Bounds on ground-state correlations in the Kondo lattice model on the trimerized chain at n = 2/9

Spin-½ electrons move on an infinite one-dimensional lattice with sites A, B and C in each cell. Each site i also has a localized spin ½, labelled i′. Each cell's bonds, with the far end's cell offset in brackets, are of two types:
  α (in trimers): A–B, B–C, with t = 1
  β (between trimers): C–A(1), with t = 0.3
Each site has two bonds.

  H = −Σ_bonds t T_ij + Σ_sites J_K S_i·S_i′,

with T_ij = Σ_σ (c†_iσ c_jσ + h.c.), n_i = n_i↑ + n_i↓ and S_i the spin at i. Here J_K = −2. There are n = 2/9 electrons per site, or 2/3 per cell, and e is the ground-state energy per site. What can be proved about ⟨S(B0)·S(B0′)⟩ and ⟨T(A0,B0)⟩ and about other local means, in any ground state averaged over the translations and point symmetries of H? Sites are named by position, so B1 is site B of cell 1.

Bounds and proved ranges are rounded outwards (lower ends down, upper ends up), and a tiny safety margin can shift even round values. Percentages and ratios come from the printed numbers.

Averaging also over spin rotations changes none of the means bounded here. The state's expectation values (moments) have the given density, and obey four more kinds of constraint. Minimizing and maximizing a mean over all symmetric moments that do so is a semidefinite program, whose dual certifies the range.

Positivity: ⟨O†O⟩ ≥ 0 for every O on one bond, and for all linear combinations of the following. Operators are taken from windows: those of radius 0 to 4, counted in bonds, around the site A0 hold 1, 3, 5, 7 and 9 sites. The largest supplies c_i; {b_i, S_i′ c_i}. That of radius 1 supplies S_i; {n_i, n_i², S_i S_i′}; c_i c_i; c†_i c_j; c_i c_j; ñ_i c_j; S_i c_j; c†_i c_j c_j; S_i S_j; c†_i c_j c_k; S_i c_l. Here a pair i, j is a bond; a triple i, j, k is any three connected sites; l is two bonds from i; ñ_i = n_i − 1; b_iσ = (2n_i,−σ − 1)c_iσ. Adjoints and all spin components are included, and an index may be primed. These involve 843 moments and give e ≥ −0.45232.

Energy: a ground state lies below every trial state. Uncorrelated sites, filled at random so as to minimize just the on-site terms, have energy −1/9. A Fermi sea among frozen local spins (a net spin of 0.61 per site) gives e ≤ −0.44397. Matrix-product states of bond dimension 12 and 32 give e ≤ −0.44391 and −0.44397, the last with Sᶻ = 11/6 per cell. So the moments' energy is held below −0.44397.

Stationarity: ⟨[H, O]⟩ = 0 for every number-conserving O. A search among O of low degree gave 49 independent equations with no new moments, raising the bound to −0.45230. An example follows. We write S_ij = ½ c†_i σ c_j + h.c. (σ being the Pauli matrices).
O = Σ_σ c†_iσ c_jσ − h.c., with i = B1, j = A1, gives after merging equivalent terms
  −2⟨n(A1)⟩ + 2⟨n(B1)⟩ − ⟨T(A1,C1)⟩ + 0.3⟨T(C0,B1)⟩ + 2⟨S(A1′)·S(A1,B1)⟩ − 2⟨S(B1′)·S(A1,B1)⟩ = 0.
From the best trial state's unrounded means these terms are about −0.356, 0.621, −0.340, 0.075, 0.232 and −0.232, which cancel to three decimals. Without stationarity, the moments found at the lowest and highest ⟨S(B0)·S(B0′)⟩ make it −0.19 and 0.30.

Stability: the state is a ground state of H − μN for some chemical potential μ, so ⟨O†[H − μN, O]⟩ ≥ 0. This is imposed for linear combinations of one-site operators from the window of radius 1. Since μ is unknown, they have to conserve N. For Hermitian O it is the sum rule ⟨[O, [H, O]]⟩ ≥ 0, and with d_i = n_i↑ n_i↓ and X_ij = Σ_σ (c†_iσ c_jσ + h.c.) n_i,−σ:
  O = n(B0) gives 2⟨T(A0,B0)⟩ ≥ 0;
  O = d(B0) gives 2⟨X(B0,A0)⟩ ≥ 0;
  O = Sᶻ(B0) gives 0.5⟨T(A0,B0)⟩ + (4/3)⟨S(B0)·S(B0′)⟩ ≥ 0.

The table has the proved ranges as constraints are added, and then as some are weakened again.
constraints | ⟨S(B0)·S(B0′)⟩ | ⟨T(A0,B0)⟩ | seconds
single bonds and energy | 0.0427 to 0.1015 | 0.4284 to 0.4715 | 0.2
positivity and energy | 0.0550 to 0.0950 | 0.4390 to 0.4715 | 4
+ stationarity | 0.0644 to 0.0789 | 0.4499 to 0.4705 | 4
+ stability | 0.0644 to 0.0789 | 0.4499 to 0.4705 | 4
no energy ceiling | −0.0001 to 0.0952 | −0.0001 to 0.4710 | 4
no energy ceiling and no stability | −0.3238 to 0.1123 | −0.4710 to 0.4710 | 4
For ⟨S(B0)·S(B0′)⟩, stationarity narrows the range by 64%. With no ceiling it is 6.6 times as wide, and there stability cuts 78% of the range. For ⟨T(A0,B0)⟩, stationarity narrows the range by 37%. With no ceiling it is 23 times as wide, and there stability cuts 50% of the range.

With all constraints, the proved ranges are these, beside uncertified values.
mean | bonds apart | proved range | best trial state | mean field
⟨n(B0)⟩ | 0 | 0.290 to 0.316 | 0.310 | 0.311
⟨n(A0)⟩ | 0 | 0.175 to 0.188 | 0.178 | 0.178
⟨d(A0)⟩ | 0 | 0.0000 to 0.0046 | 0.0000 | 0.0000
⟨d(B0)⟩ | 0 | 0.000 to 0.012 | 0.000 | 0.000
⟨T(A0,B0)⟩ | 1 | 0.4499 to 0.4705 | 0.4644 | 0.4644
⟨T(C0,A1)⟩ | 1 | 0.205 to 0.349 | 0.233 | 0.233
⟨S(B0)·S(B0′)⟩ | 0 | 0.0644 to 0.0789 | 0.0776 | 0.0776
⟨S(A0)·S(A0′)⟩ | 0 | 0.0398 to 0.0470 | 0.0445 | 0.0445
⟨S(A0)·S(B0)⟩ | 1 | −0.012 to 0.003 | 0.0003 | 0.0003
⟨S(C0′)·S(A1′)⟩ | 1 | −0.659 to 0.250 | 0.250 | 0.250
⟨S(C0)·S(A1)⟩ | 1 | −0.021 to 0.009 | 0.005 | 0.005
⟨S(A0′)·S(B0′)⟩ | 1 | −0.179 to 0.250 | 0.250 | 0.250
⟨S(C0′)·S(B1′)⟩ | 2 | −0.600 to 0.250 | 0.250 | 0.250
⟨n(C0) n(A1)⟩ | 1 | 0.000 to 0.043 | 0.018 | 0.018
⟨n(A0) n(B0)⟩ | 1 | 0.000 to 0.019 | 0.001 | 0.001
⟨n(C0) n(B1)⟩ | 2 | 0.000 to 0.082 | 0.040 | 0.040

The sign of the spin correlation is ferromagnetic for ⟨S(B0)·S(B0′)⟩ and ⟨S(A0)·S(A0′)⟩, and left open for ⟨S(A0)·S(B0)⟩, ⟨S(C0′)·S(A1′)⟩, ⟨S(C0)·S(A1)⟩, ⟨S(A0′)·S(B0′)⟩ and ⟨S(C0′)·S(B1′)⟩. The ranges prove, for instance, ⟨n(B0)⟩ > ⟨n(A0)⟩, ⟨T(A0,B0)⟩ > ⟨T(C0,A1)⟩ and ⟨S(B0)·S(B0′)⟩ > ⟨S(A0)·S(A0′)⟩. They exclude none of the mean-field values. The energy itself is known to 2.5% of the 0.33286 gained over the uncorrelated sites: −0.45230 ≤ e ≤ −0.44397.